A sum of squares for the transverse-field Ising model on a star with five arms

Each site has a spin ½ with Pauli matrices X, Y, Z, and a string is a product of these. Enclose the lowest eigenvalue E₀ of
  H = −Z₁Z₂ − Z₁Z₃ − Z₁Z₄ − Z₁Z₅ − Z₁Z₆ − X₁ − X₂ − X₃ − 2X₄ − X₅ − 2X₆

Bounds are rounded outwards (lower ones down, upper ones up). Unless stated otherwise, percentages come from the rounded numbers as printed.

Giving each term its own lowest eigenvalue, E₀ ≥ −13. The aim is to write the energy as a constant plus squares A†A, whose means cannot be negative. H is unchanged by the site permutations (2 3 5), (2 3) and (4 6). Average the ground state over the group that these generate, and write ≃ between operators that then have equal means. Then H ≃ −3Z₁Z₂ − 2Z₁Z₄ − X₁ − 3X₂ − 4X₄. In A†A, two strings with real coefficients leave a cross term only if they commute, and a relative factor i reverses that. Take
  A₁ = 6X₁ − 3X₄ + 3iY₁Z₃ + 2iZ₁Y₅
    A₁†A₁ = 58 − 36X₁X₄ − 36Z₁Z₃ + 24Y₁Y₅ ≃ 58 − 36X₁X₄ − 36Z₁Z₂ + 24Y₁Y₂
  A₂ = 3 − 8Z₁Z₄ + iY₁Z₄ + 6iZ₁Y₄
    A₂†A₂ = 110 − 48Z₁Z₄ − 16X₁ − 96X₄ + 12X₁X₄
  A₃ = 5Z₁ − 9Z₅ − iY₁ + 6iY₅
    A₃†A₃ = 143 − 90Z₁Z₅ − 10X₁ − 108X₅ − 12Y₁Y₅ ≃ 143 − 90Z₁Z₂ − 10X₁ − 108X₂ − 12Y₁Y₂
Let W = A₁†A₁ + 3A₂†A₂ + 2A₃†A₃, and compare it with the energy term by term:
operator | coefficient in W | in 72H
Z₁Z₂ | −36 + 2·(−90) = −216 | −216
Z₁Z₄ | 3·(−48) = −144 | −144
X₁ | 3·(−16) + 2·(−10) = −68 | −72
X₂ | 2·(−108) = −216 | −216
X₄ | 3·(−96) = −288 | −288
X₁X₄ | −36 + 3·12 = 0 | 0
Y₁Y₂ | 24 + 2·(−12) = 0 | 0
1 | 58 + 3·110 + 2·143 = 674 | 0
So 72H ≃ W − 674 − 4X₁. As ⟨W⟩ ≥ 0 and no string's mean exceeds 1 in size, E₀ ≥ (−674 − 4)/72 = −113/12 ≥ −9.4167.

For an upper bound, start from the state with X₁ = X₂ = X₃ = X₄ = X₅ = X₆ = 1. With c = cos θ and s = sin θ, U = exp(iθG/2) has U†PU = cP + i·sPG if P anticommutes with G. Apply U in turn for
  G = Y₁Z₅, c₁ = 15/17, s₁ = 8/17
  G = Z₁Y₃, c₂ = 15/17, s₂ = 8/17
  G = Z₁Y₂, c₃ = 15/17, s₃ = 8/17
  G = Z₁Y₄, c₄ = 12/13, s₄ = 5/13
Only products of the fixed strings have nonzero means in the starting state, so ⟨Z₁Z₂⟩ = s₃ = 8/17, ⟨Z₁Z₃⟩ = s₂ = 8/17, ⟨Z₁Z₄⟩ = s₄ = 5/13, ⟨Z₁Z₅⟩ = s₁ = 8/17, ⟨Z₁Z₆⟩ = 0, ⟨X₁⟩ = c₁c₂c₃c₄ = 40500/63869, ⟨X₂⟩ = c₃ = 15/17, ⟨X₃⟩ = c₂ = 15/17, ⟨X₄⟩ = c₄ = 12/13, ⟨X₅⟩ = c₁ = 15/17, ⟨X₆⟩ = 1. This gives ⟨H⟩ = −8/17 − 8/17 − 5/13 − 8/17 − 40500/63869 − 15/17 − 15/17 − 2·(12/13) − 15/17 − 2 ≤ −8.9237.

Hence −9.4167 ≤ E₀ ≤ −8.9237, a gap of 5.5% of the trial energy's depth below the spectrum's mean (at 0). Numerically (uncertified) E₀ ≈ −9.1580, so the lower bound has 52% of the slack. Of the unrounded lower bound's slack in the ground state, in shares rounded to add up, the squares in turn hold 52%, 20%, 19%, and the leftover terms 9%.